A donor with three different masses

The masses along x, y and z are 1, 5/3 and 4. In effective atomic units H = ½p_x² + 0.3p_y² + 0.125p_z² − 1/r. Enclose E, the second level with even parity under x → −x, odd parity under y → −y and odd parity under z → −z, in the 3D continuum.

Bounds are rounded outwards (lower ones down, upper ones up). Gaps and percentages come from the printed numbers.

Lowering every inverse mass to 0.25 leaves a Coulomb level with n = 4, so E ≥ −1/(2·0.25·4²) ≥ −0.12500.

To prove E ≥ ε, show that H − ε has at most one negative eigenvalue. For a share t of the kinetic energy, write H − ε = [t(p² + λ²)/2 − 1/r] + W. The bracket is diagonal in the Sturmians, which are Coulomb functions with the common exponent λ and ⟨1/r⟩ = 1. Its entries are tλn − 1, with n = radial nodes + ℓ + 1, so only the first few are negative. W is a sum of squares ‖Xψ‖². Projecting each Xψ on a few Sturmians can only lower it, and leaves a finite matrix (Bazley–Fox).

Take t = 0.25, λ = 0.79 and ε = −0.07802, so that W = 0.375p_x² + 0.175p_y² + 0.0000075. Drop the last term, which is positive. Let c₁ to c₈ be ψ's coefficients on (nℓ, abs(m)) = (3d, 1), (4d, 1), (5d, 1), (5g, 3), (5g, 1), (6d, 1), (6g, 3), (6g, 1). The bracket is nonnegative on all others, and on these it gives
  −0.4075c₁² − 0.21c₂² − 0.0125c₃² − 0.0125c₄² − 0.0125c₅² + 0.185c₆² + 0.185c₇² + 0.185c₈².
Projected on n ≤ 5, the term in p_x² adds
  0.12344(c₁ + (2√6/15)c₂ − (√21/21)c₃ − √2 c₄ + (√14/7)c₅ − (√14/35)c₆ − (√5/5)c₇ + (√35/35)c₈)²
  + 0.11850(c₂ − (√21/14)c₆ − (√30/4)c₇ + (√210/28)c₈)².
The term in p_y² adds
  0.17512(c₁ + (17√6/114)c₂ − 0.11485c₃ + (25√2/76)c₄ + 0.52749c₅ − (2√14/133)c₆ + (5√5/76)c₇ + 0.16681c₈)²
  + 0.18555(c₂ + (9√14/119)c₃ − (√3/102)c₄ − (√21/238)c₅ − (4√21/119)c₆ + (5√30/68)c₇ + 0.45666c₈)²
  + 0.12547(c₃ − (√42/108)c₄ − (√6/36)c₅ + (√6/4)c₆ − (√105/54)c₇ − (√15/18)c₈)²
  + 0.076806(c₄ + (√10/10)c₇)²
  + 0.076806(c₅ + (√10/10)c₈)²
  + 0.069125(c₆)²
  + 0.069125(c₇)²
  + 0.069125(c₈)².
The sum has the diagonal −0.109, 0.131, 0.136, 0.350, 0.149, 0.320, 0.547, 0.346. Eliminating c₈ down to c₁ gives the pivots 0.346, 0.540, 0.311, 0.141, 0.311, 0.112, 0.0018, −1.84. With only one negative pivot, E ≥ −0.07802.

Now every square is projected on n ≤ N + 1 and ℓ ≤ max ℓ + 1. The upper bound is Rayleigh–Ritz's on n ≤ N, with its own λ, and both are checked in interval arithmetic.
N | max ℓ | functions | λ | t | lower | upper | gap/binding | seconds, given λ
4 | 3 | 2 | 0.8 | 0.24 | −0.0780 | −0.0615 | 0.24 | 0.07
5 | 4 | 5 | 0.75 | 0.24 | −0.0750 | −0.0636 | 0.17 | 0.07
7 | 6 | 14 | 0.75 | 0.24 | −0.06968 | −0.06817 | 0.022 | 0.08
9 | 8 | 30 | 0.75 | 0.24 | −0.06905 | −0.06881 | 0.0035 | 0.09
12 | 11 | 70 | 1 | 0.13 | −0.0689277 | −0.0689148 | 1.9e-4 | 0.1
16 | 12 | 154 | 1 | 0.13 | −0.06892286 | −0.06892219 | 9.7e-6 | 0.2
22 | 14 | 336 | 1.2 | 0.095 | −0.068922456 | −0.068922418 | 5.5e-7 | 0.4
The binding energy obeys 0.068922418 ≤ −E ≤ 0.068922456, and relative gaps use its lower end. The earlier lower bounds fall short of the best upper one by 81% (heaviest mass) and 13% (the worked projection).

At N = 12 and ε = −0.0689277, W = 0.435p_x² + 0.235p_y² + 0.06p_z² + 0.0039277. Without the term in p_x², the bound is −0.093; without p_y², the bound is −0.130; without p_z², the bound is −0.089.

Keeping only the lowest angular momenta, at N = 12 and the same λ, with t searched afresh:
max ℓ | its weight in ψ at N = 22 (uncertified) | lower | upper
2 | 0.9060 | −0.084 | −0.0616
4 | 0.0835 | −0.0710 | −0.0676
6 | 0.0095 | −0.06909 | −0.06875
8 | 9.3e-4 | −0.068941 | −0.068901

The best Ritz function's moments (uncertified) are ⟨1/r⟩ ≈ 0.138, ⟨x²⟩ ≈ 18.8, ⟨y²⟩ ≈ 44.5, ⟨z²⟩ ≈ 37.4, ⟨p_x²⟩ ≈ 0.0236, ⟨p_y²⟩ ≈ 0.100 and ⟨p_z²⟩ ≈ 0.216.

Other levels, bounded the same way:
sector | level | lower | upper | level − E ≥ | ≤
even in x, even in y, even in z | 1 | −0.899439 | −0.899342 | −0.830517 | −0.830419
even in x, even in y, odd in z | 1 | −0.299222 | −0.299217 | −0.230300 | −0.230294
even in x, odd in y, even in z | 1 | −0.216464 | −0.216462 | −0.147542 | −0.147539
even in x, odd in y, odd in z | 1 | −0.118691 | −0.118689 | −0.049769 | −0.049766

Varying the mass along z:
mass along z | binding at least | at most
1.2 | 0.041938 | 0.041939
2.8 | 0.059793 | 0.059794
4 | 0.068922 | 0.068923
5.6 | 0.078451 | 0.078458